Frustrating spins 1 on a 9-site fragment of the body-centred cubic lattice

All 9 sites have spin s = 1. H = Σ J Sᵢ·Sⱼ over 13 bonds:
J = 3 on 1–4, 3–4, 3–5, 4–8, 5–8, 6–9
J = −1 on 2–4, 3–6, 4–7, 5–9, 6–8
J = x on 2–5, 5–7
As x rises from 0, bound the first point x* at which the ground state's total spin changes.

Bounds are rounded outwards (lower ones down, upper ones up), and the intercepts and slopes of the states' lines are rounded up. Percentages come from the printed bounds.

Write H = A + xB. For x ≤ 0, Lieb–Mattis applies to the sublattices {1,3,6,8} and {2,4,5,7,9}, of spins 4×1 = 4 and 5×1 = 5, so S = 1. Let E be the lowest energy with S = 1, and F that of the other 9 sectors. Certified diagonalization (0.5 s) gives, at x = 0:
S | multiplets | energy ≥ | slope ⟨B⟩ ≤
0 | 232 | −28.923 | 0.891
1 | 603 | −29.576 | 1.551
2 | 750 | −28.874 | 1.072
3 | 672 | −27.664 | 0.282
4 | 468 | −25.037 | 0.392
The 5 sectors left out have energy ≥ −20.990.

Split B into solvable pieces, with S(…) summing spins:
  S₅·S(2,7) ≥ −1×(2 + 1) = −3
So B ≥ −3. By Weyl, F ≥ −28.923 − 3x while E's state at x = 0 gives E ≤ −29.575 + 1.551x, so x* ≥ 0.652/4.551 ≥ 0.143.

E and F are concave, so they lie above their chords and below their states' lines ⟨A⟩ + x⟨B⟩. The spin holds while one of E's lines is under F's chords, and has changed once one of F's lines is under E's chords. A coarse scan first finds the spin changed at x = 1, so start there.
x = 1: E ≥ −28.403 with line −28.972 + 0.57x, and F ≥ −28.532 (S = 2) with line −27.996 − 0.534x.
  −29.575 + 1.551x minus F's chord is −0.652 at 0 and 0.508 at 1, so x* ≥ 1×0.652/1.16 ≥ 0.56.
  −27.996 − 0.534x minus E's chord is 1.58 at 0 and −0.127 at 1, so x* ≤ 1×1.58/1.707 ≤ 0.93.
x = 0.7: E ≥ −28.645 with line −29.357 + 1.018x, and F ≥ −28.454 (S = 2) with line −28.468 + 0.021x.
  [0, 0.7] is safe: at worst, at 0.7, −28.644 < −28.454.
  −29.357 + 1.018x minus F's chord is −0.1904 at 0.7 and 0.193 at 1, so x* ≥ 0.7 + 0.3×0.1904/0.3834 ≥ 0.848.
  −27.996 − 0.534x minus E's chord is 0.2752 at 0.7 and −0.127 at 1, so x* ≤ 0.7 + 0.3×0.2752/0.4022 ≤ 0.906.
x = 0.88: E ≥ −28.484 with line −29.158 + 0.768x, and F ≥ −28.481 (S = 2) with line −28.201 − 0.316x.
  [0.7, 0.88] is safe: at worst, at 0.88, −28.482 < −28.481.
  −29.158 + 0.768x minus F's chord is −0.00116 at 0.88 and 0.142 at 1, so x* ≥ 0.88 + 0.12×0.00116/0.14316 ≥ 0.8809.
  −28.201 − 0.316x minus E's chord is 0.00492 at 0.88 and −0.114 at 1, so x* ≤ 0.88 + 0.12×0.00492/0.11892 ≤ 0.8850.
x = 0.887: E ≥ −28.4781 with line −29.1493 + 0.7568x, and F ≥ −28.4825 (S = 2) with line −28.1897 − 0.3299x.
  −29.1493 + 0.7568x minus F's chord is −0.002316 at 0.88 and 0.0044816 at 0.887, so x* ≥ 0.88 + 0.007×0.002316/0.0067976 ≥ 0.8823.
  −28.1897 − 0.3299x minus E's chord is 0.003988 at 0.88 and −0.0042213 at 0.887, so x* ≤ 0.88 + 0.007×0.003988/0.0082093 ≤ 0.8835.

So 0.8823 ≤ x* ≤ 0.8835. The width is 0.14% of the lower end, and Weyl's bound reached 16% of that end. To first order in x, S = 0 would cross at (−28.923 + 29.576)/(1.551 − 0.891) ≈ 0.989. Classical spins start to cant near 0.610. Further diagonalization finds a ground state with S = 2 at x = 0.886 and 1; S = 3 at x = 1.5, 2, 3, 5 and 10.